Quantum bond vibrations in a C₁₇H₁₃ skeleton with one five-membered ring and two six-membered rings

In a Su–Schrieffer–Heeger model without Coulomb terms, 17 π electrons in all, each of spin ½, move on 17 carbon atoms, bonded along 1–2–3–4–5–6–7–8–9–10–11–12–7, 3–8, 10–13–14–15–16–17–13. The one-electron matrix h has −t on each of the 19 bonds, and each t is the coordinate of its own untruncated oscillator, with the potential (t − 1)²/κ and the quantum ω. In units of an unstrained bond's hopping, κ = 1 and ω = 0.1. Enclose the ground energy E, counted from the free oscillators' zero-point energy.

Bounds are rounded outwards (lower ones down, upper ones up), and both terms of a bond's energy are rounded so as to lower it. The tables' gaps come from the printed numbers.

At t = 1, det(x + h) = (x − 1)(x + 1)(x² + x − 1)²(x¹¹ − 2x¹⁰ − 13x⁹ + 26x⁸ + 57x⁷ − 114x⁶ − 100x⁵ + 198x⁴ + 70x³ − 126x² − 18x + 18). The occupied Hückel levels are −2.423, −2.151, −1.710, −1.488, −1.118, −1.000, −0.618, −0.618, −0.378, the last singly, which give −22.630. A Lewis structure that doubles 2–3, 4–5, 6–7, 8–9, 10–13, 11–12, 14–15, 16–17, at t = 2, gives E ≤ −8·3 = −24.

At any geometry the electrons' energy is at least −tr|X|, with X = h − μ, and tr|X| ≤ tr(A + XA⁻¹X)/2 for every matrix A > 0. That is quadratic in the t's, so H lies above a set of softened harmonic oscillators. For μ = 0 and a diagonal A, each atom adds −A/2. A bond gains −ct², with c the mean of 1/A on its two atoms, and its ground energy is −c/(1 − κc) + (ω/2)(√(1 − κc) − 1).
A = 2.5, as in McClelland's bound, gives E ≥ −17·1.25 − 19(0.6667 + 0.0113) = −34.132. Better, take A = 1.9 on the one atom with one bond, 2.4 on the eleven atoms with two bonds and 2.8 on the five atoms with three bonds:
one bond of type 1–2: c = 215/456, 1 − κc = 241/456, energy −0.8922 − 0.0137
six bonds of type 2–2: c = 5/12, 1 − κc = 7/12, energy −0.7143 − 0.0119
nine bonds of type 2–3: c = 65/168, 1 − κc = 103/168, energy −0.6311 − 0.0109
three bonds of type 3–3: c = 5/14, 1 − κc = 9/14, energy −0.5556 − 0.01
So E ≥ −(1·1.9 + 11·2.4 + 5·2.8)/2 − 1·0.9059 − 6·0.7262 − 9·0.642 − 3·0.5656 = −33.8879.

From above, relaxing the bonds to t = 1 + κp, with p the bond order, moves the levels to −3.78, −3.37, −2.76, −2.40, −1.81, −1.70, −1.22, −1.10, −0.49, at an elastic cost of 7.126. From the unrounded levels, that determinant gives E ≤ −29.669, and mixing in states with one phonon and one electron–hole pair gives E ≤ −29.752 (40 ms). The tables give upper minus lower bound relative to the upper bound's gain over Hückel, here 7.122. The choice A = |X|, with μ at the Fermi level, makes the inequality exact at one geometry, but here μ lies on the half-filled level, so |X| is singular. The first two rows are worked above, and the last bound is a separate certificate with a full matrix A.
A | E ≥ | gap
a number | −34.132 | 61%
by number of bonds | −33.8879 | 58%
optimized (0.2 s) | −30.340 | 8.3%

The optimized A leaves frequencies of 0.10 to 0.79 times ω. Against the determinant it loses 0.671, 41% of that in the potential's minimum and 59% in zero-point energy, while the phonon admixture gains 0.083. Uncertified:
bonds | relaxed t | mean t in the lower bound
1–2 | 1.93 | 1.92
2–3 | 1.35 | 1.35
3–4 | 1.69 | 1.68
3–8 | 1.48 | 1.48
4–5 | 1.60 | 1.59
5–6 | 1.70 | 1.71
6–7 | 1.59 | 1.55
7–8 | 1.52 | 1.53
7–12, 10–11 | 1.48 | 1.50
8–9 | 1.61 | 1.58
9–10 | 1.59 | 1.64
10–13 | 1.51 | 1.43
11–12 | 1.80 | 1.77
13–14, 13–17 | 1.46 | 1.51
14–15, 16–17 | 1.80 | 1.70
15–16 | 1.42 | 1.51

one change | range of relaxed t | E ≥, optimized A | E ≤ | gap
ω = 0.03 | as above | −30.059 | −29.695 | 5.2%
ω = 0.3 | as above | −31.073 | −29.890 | 16%
ω = 0.5 | as above | −31.721 | −30.006 | 23%
ω = 1 | as above | −33.171 | −30.236 | 39%
κ = 0.1 | 1.05 to 1.09 | −23.452 | −23.339 | 16%
κ = 0.2 | 1.09 to 1.18 | −24.229 | −24.048 | 13%
κ = 0.3 | 1.13 to 1.27 | −24.998 | −24.757 | 11%
κ = 1.2 | 1.40 to 2.13 | −31.874 | −31.189 | 8.0%
κ = 1.5 | 1.46 to 2.42 | −34.185 | −33.353 | 7.8%